Bound states of a waveguide dead end with one lead

· · · A
· B C D
← E · ·

A to E are unit squares. The arrow continues its row or column to infinity. With hard walls, bound the eigenvalues λₙ of −∇² below the continuum.

Bounds are rounded outwards (lower ones down, upper ones up). Gaps and binding energies come from the printed numbers.

The lead is 1 wide, so the continuum's edge is π² = 9.869604. Cutting off the lead and separating these pieces, with Neumann conditions on all sides that aren't entirely wall, can only lower any level that lies below the edge:

piece | size | hard on | levels/π²
AD | 1×2 | right, bottom, top | (1/2)² + (1/2)² = 1/2; too high: (1/2)² + 1 = 5/4
BE | 1×2 | bottom, top | 0 + (1/2)² = 1/4; too high: 0 + 1 = 1
C | 1×1 | bottom, top | too high: 0 + 1 = 1

With two values below 1, at most two levels lie there. Hard walls around BCD give 10/9, too high to show binding.

Cut each lead off. A hard wall at the cut raises the levels. A Robin wall with the coefficient κ = √(t − ε), where t is that lead's threshold, can only lower any level that lies below the energy ε. With ε at the edge, finite elements (Lehmann–Goerisch from below, Ritz from above) bracket the count:

lead kept, in widths | Robin levels ≥ | hard levels ≤ | count | time
0 | 7.691, 9.477, 11.97 | 9.044, 10.17 | 1 to 2 | 0.2 s
1/2 | 8.290, 9.514, 11.46 | 8.662, 9.719, 12.74 | 2 | 0.2 s
3/2 | 8.444, 9.542, 10.64 | 8.480, 9.594, 11.65 | 2 | 0.2 s

Putting ε at each level gives the lower bounds below, and trial tails that decay at the rate κ give the upper ones. Binding is the edge minus the upper bound.

n | κ | lower | upper | binding/edge | gap/binding
1 | 1.186 | 8.46197 | 8.46226 | 14.3% | 0.021%
2 | 0.5535 | 9.56284 | 9.56304 | 3.11% | 0.065%

So exactly two levels lie below the edge. The maps give the trial probabilities in percent (uncertified), with the sign of ψ, or ± where both signs matter.

n = 1, with 11% in the lead:
 ·  ·  1
36 14  5
33  ·  ·

n = 2, with 10% in the lead:
  ·   · +14
 −1 +18 +48
 −9   ·   ·